Proving Temple's hypothesis for ¹Σ⁺, ³Σ⁺ and ³Π in Li₂H₂⁶⁺ (line, R = 2 bohr)

Two electrons move in the continuum around fixed nuclei: Li(1), H(1), Li(2) and H(2) lie on a line in that order, with spacing R, where R = 2. In atomic units Ĥ = h₁ + h₂ + 1/r₁₂, with h = −∇²/2 − 3/r_Li(1) − 1/r_H(1) − 3/r_Li(2) − 1/r_H(2). Energies omit the nuclear repulsion, 3·3/2 + 1/4 + 9/4 + 3/6 = 7.5. The point group is C∞v, of whose rotations about the z axis only multiples of 45° are used to sort the states. In each of the sectors ¹Σ⁺ (totally symmetric), ³Σ⁺ and ³Π (transforming like x), the levels are E₀ ≤ E₁ ≤ …, with each multiplet counted once. How much repulsion must a bound on E₁ keep for Temple's inequality to bound E₀?

Bounds are rounded outwards (lower ones and ρ down, upper ones up). Gaps and widths come from the printed numbers, and the gaps are rounded up.

For a normalized ψ of K symmetrized correlated Gaussians, λ = ⟨Ĥ⟩ is an upper bound and r = (Ĥ − λ)ψ is the residual. If λ < ρ ≤ E₁, then (Ĥ − E₀)(Ĥ − ρ) ≥ 0, which gives Temple's E₀ ≥ λ − ‖r‖²/(ρ − λ). Even with half its kinetic energy, h is certified to stay above −13.9. So with T the electrons' kinetic energy and any s > 0, Ĥ + c ≥ (T + s)/2 for c = 27.8 + s/2. Dividing the product by Ĥ + c discounts the residual's short wavelengths, and gives the weighted bound E₀ ≥ λ − μ(ρ + c)/(ρ − λ) for a certified μ ≥ 2⟨r|(T + s)⁻¹|r⟩. Both norms are rounded up far enough to cover the rounding of λ.

The states of h below −1.77 are counted by the eigenvalues above 1 of its Birman–Schwinger kernel. Expanding that in 2600 Sturmians, with a bound on the rest, shows that eigenvalue number 17 is at most 0.993, so there are only 16: 8×σ + 3×π + δ. Gaussian orbitals |i⟩ approximate those, and 3×π + 6×σ more, marked °, allow for correlation. Bounds on their residuals prove h ≥ Σ eᵢ|i⟩⟨i| − 1.77(1 − P), where P projects on all 28. These are the main ones used below, with their radius about the centre of charge, their mean inverse distance from each kind of centre (which shows where they sit) and their e:

orbital | √⟨r²⟩ | ⟨1/r_Li(1)⟩ | ⟨1/r_H(1)⟩ | ⟨1/r_Li(2)⟩ | ⟨1/r_H(2)⟩ | e
1σ | 1.60 | 0.25 | 0.50 | 3.00 | 0.50 | −6.260
2σ | 2.54 | 2.99 | 0.51 | 0.25 | 0.17 | −5.929
3σ | 1.30 | 0.52 | 1.29 | 0.57 | 0.27 | −3.561
4σ | 2.92 | 0.25 | 0.37 | 0.74 | 0.97 | −2.884
1π | 2.0 | 0.31 | 0.52 | 0.74 | 0.38 | −2.768
5σ | 2.1 | 0.56 | 0.64 | 0.71 | 0.33 | −2.632
2π | 2.6 | 0.68 | 0.50 | 0.37 | 0.23 | −2.515
7σ | 3.1 | 0.45 | 0.51 | 0.43 | 0.45 | −2.135
3π | 2.7 | 0.46 | 0.49 | 0.44 | 0.32 | −2.025
4π° | 2.3 | 0.35 | 0.52 | 0.88 | 0.35 | −1.629
10σ° | 2.8 | 0.29 | 0.79 | 1.47 | 0.70 | −1.356

Without repulsion a configuration has its bare energy, the sum of its e. A state with an electron outside P is only known to lie above −6.260 − 1.77 = −8.030, a ceiling on every bound from these orbitals. Bazley's projection restores part of the repulsion: by Cauchy–Schwarz, 1/r₁₂ is at least the operator that is (Q r₁₂ Q)⁻¹ on a set Q of configurations and 0 elsewhere, so that replacement lowers every level. A bound is set either by an eigenvalue of the matrix inside Q or by something left outside. Q starts from the lowest two configurations. Each later step adds the lowest one outside if that holds the bound down, and otherwise the one that gains most at that step. The first few give a certificate: with their bare energies D on a diagonal and a rounded matrix M ≥ Q r₁₂ Q, completing squares in D + M⁻¹ − x leaves as many negative ones as there are eigenvalues below x. That is done with the exact M⁻¹ and shown rounded, without terms under 0.0005, and rounding M and x can leave it a little below the table's row for the same configurations. The conclusions use each table's last row, and not these short certificates. Each table also shows how far below λ the two bounds on E₀ fall with that ρ, rounded up.

¹Σ⁺ has 14·15/2 (σ⊗σ) + 6·7/2 (π⊗π) + 1·2/2 (δ⊗δ) = 127 configurations. With K = 256 (42 s), λ = −11.9232403, ‖r‖² = 0.367, s = 5, c = 30.3 and μ = 1.04×10⁻⁶.

added to Q | its bare energy | ρ set by | ρ | ρ − λ | Temple gap | weighted gap
nothing |  | 1σ 2σ | −12.189 | −0.2657597 | no bound | no bound
(1σ)² | −6.260 − 6.260 = −12.520 | (2σ)² | −11.858 | 0.0652403 | 5.63 | 0.0002940
1σ 2σ | −6.260 − 5.929 = −12.189 | (2σ)² | −11.858 | 0.0652403 | 5.63 | 0.0002940
(2σ)² | −5.929 − 5.929 = −11.858 | Q's matrix | −11.150 | 0.7732403 | 0.475 | 0.0000258
1σ 5σ | −6.260 − 2.632 = −8.892 | Q's matrix | −11.131 | 0.7922403 | 0.464 | 0.0000252
1σ 10σ° | −6.260 − 1.356 = −7.616 | Q's matrix | −11.106 | 0.8172403 | 0.450 | 0.0000245
1σ 4σ | −6.260 − 2.884 = −9.144 | Q's matrix | −11.088 | 0.8352403 | 0.440 | 0.0000240
all 127 |  | Q's matrix | −10.964 | 0.9592403 | 0.383 | 0.0000210

In this order it takes one configuration to lift ρ above λ. For the first three, with x = −11.153:

rows of M | rows of M⁻¹, to four decimals | diagonal of D + M⁻¹ − x
0.731  −0.014  0.000 | 1.3681  0.0048  0.0001 | 0.0011
−0.014  4.016  −0.015 | 0.0048  0.2490  0.0051 | −0.7870
0.000  −0.015  0.734 | 0.0001  0.0051  1.3625 | 0.6575

The quadratic form is about −0.787(v₂ − 0.006v₁ − 0.006v₃)² + 0.658v₃² + 0.0011v₁². Outside Q nothing is below 1σ 3σ at −9.821, so E₁ ≥ −11.153, against the table's −11.150.

³Σ⁺ has 14·13/2 (σ⊗σ) + 6·5/2 (π⊗π) = 106 configurations. With K = 256 (44 s), λ = −11.92323563, ‖r‖² = 0.359, s = 10, c = 32.8 and μ = 7.81×10⁻⁷.

added to Q | its bare energy | ρ set by | ρ | ρ − λ | Temple gap | weighted gap
nothing |  | 1σ 3σ | −9.821 | 2.10223563 | 0.171 | 0.00000854
1σ 2σ | −6.260 − 5.929 = −12.189 | 1σ 3σ | −9.821 | 2.10223563 | 0.171 | 0.00000854
1σ 3σ | −6.260 − 3.561 = −9.821 | 2σ 3σ | −9.490 | 2.43323563 | 0.148 | 0.00000749
2σ 3σ | −5.929 − 3.561 = −9.490 | Q's matrix | −9.366 | 2.55723563 | 0.141 | 0.00000716
1σ 5σ | −6.260 − 2.632 = −8.892 | Q's matrix | −9.353 | 2.57023563 | 0.140 | 0.00000713
3σ 4σ | −3.561 − 2.884 = −6.445 | Q's matrix | −9.350 | 2.57323563 | 0.140 | 0.00000712
1σ 7σ | −6.260 − 2.135 = −8.395 | Q's matrix | −9.348 | 2.57523563 | 0.140 | 0.00000712
all 106 |  | Q's matrix | −9.334 | 2.58923563 | 0.139 | 0.00000708

Dropping the repulsion already gives ρ > λ. For the first three, with x = −9.369:

rows of M | rows of M⁻¹, to four decimals | diagonal of D + M⁻¹ − x
4.03  −0.13  −0.15 | 0.2492  0.0147  0.0156 | −2.5708
−0.13  2.21  0.00 | 0.0147  0.4534  0.0009 | 0.0014
−0.15  0.00  2.39 | 0.0156  0.0009  0.4194 | 0.2984

The quadratic form is about −2.571(v₁ − 0.006v₂ − 0.006v₃)² + 0.298(v₃ + 0.003v₂)² + 0.0014v₂². Outside Q nothing is below 1σ 4σ at −9.144, so E₁ ≥ −9.369, against the table's −9.366.

³Π has 14·6 (σ⊗π) + 6·1 (π⊗δ) = 90 configurations. With K = 256 (86 s), λ = −8.54532, ‖r‖² = 0.421, s = 10, c = 32.8 and μ = 3.05×10⁻⁵. This ψ also reaches ³Φ, which Bazley's bound puts above −8.030.

added to Q | its bare energy | ρ set by | ρ | ρ − λ | Temple gap | weighted gap
nothing |  | 1σ 2π | −8.775 | −0.22968 | no bound | no bound
1σ 1π | −6.260 − 2.768 = −9.028 | 2σ 1π | −8.697 | −0.15168 | no bound | no bound
1σ 2π | −6.260 − 2.515 = −8.775 | Q's matrix | −8.568 | −0.02268 | no bound | no bound
2σ 1π | −5.929 − 2.768 = −8.697 | 2σ 2π | −8.444 | 0.10132 | 4.16 | 0.00734
2σ 2π | −5.929 − 2.515 = −8.444 | Q's matrix | −8.429 | 0.11632 | 3.62 | 0.00640
2σ 3π | −5.929 − 2.025 = −7.954 | Q's matrix | −8.426 | 0.11932 | 3.53 | 0.00624
2σ 4π° | −5.929 − 1.629 = −7.558 | Q's matrix | −8.425 | 0.12032 | 3.50 | 0.00618
all 90 |  | Q's matrix | −8.422 | 0.12332 | 3.42 | 0.00603

In this order it takes three configurations to lift ρ above λ. For the first three, with x = −8.429:

rows of M | rows of M⁻¹, to four decimals | diagonal of D + M⁻¹ − x
1.868  −0.641  −0.010 | 0.5716  0.1056  0.0013 | −0.0274
−0.641  3.470  0.010 | 0.1056  0.3077  −0.0005 | −0.0383
−0.010  0.010  3.711 | 0.0013  −0.0005  0.2695 | 0.0015

The quadratic form is about −0.0383(v₂ − 2.756v₁ + 0.014v₃)² + 0.264(v₁ − 0.001v₃)² + 0.0015v₃². Outside Q nothing is below 2σ 2π at −8.444, so E₁ ≥ −8.444.

Below, E₀ is enclosed by λ and the smallest gap. Separate Ritz calculations bound E₁ from above. The width of E₀'s enclosure is given relative to the ionization energy (the ion's ground energy, from a separate trial function, less this level's upper bound: −6.252 + 11.923 = 5.671 for ¹Σ⁺, −6.252 + 11.923 = 5.671 for ³Σ⁺, −6.252 + 8.545 = 2.293 for ³Π).

sector | leading configurations of E₀ → E₁ (uncertified) | E₀ | width | E₁ | E₁ − E₀
¹Σ⁺ | 1σ 2σ (over 99%) → (1σ)² (96%) | [−11.9232613, −11.9232403] | 0.00037% | [−10.964, −10.789] | [0.959, 1.135]
³Σ⁺ | 1σ 2σ (over 99%) → 1σ 3σ (97%) | [−11.92324271, −11.92323563] | 0.00012% | [−9.334, −9.317] | [2.589, 2.607]
³Π | 1σ 2π (58%) → 2σ 1π (95%) | [−8.55135, −8.54532] | 0.26% | [−8.422, −8.414] | [0.123, 0.138]

The second Ritz value of ψ's Gaussians, −10.762 in ¹Σ⁺, −9.298 in ³Σ⁺ and −8.292 in ³Π, is above E₁ and would be a false ρ. The lowest triplet is ³Σ⁺, as the same methods give ³Π ≥ −8.55135 and at least −8.030 in every other sector.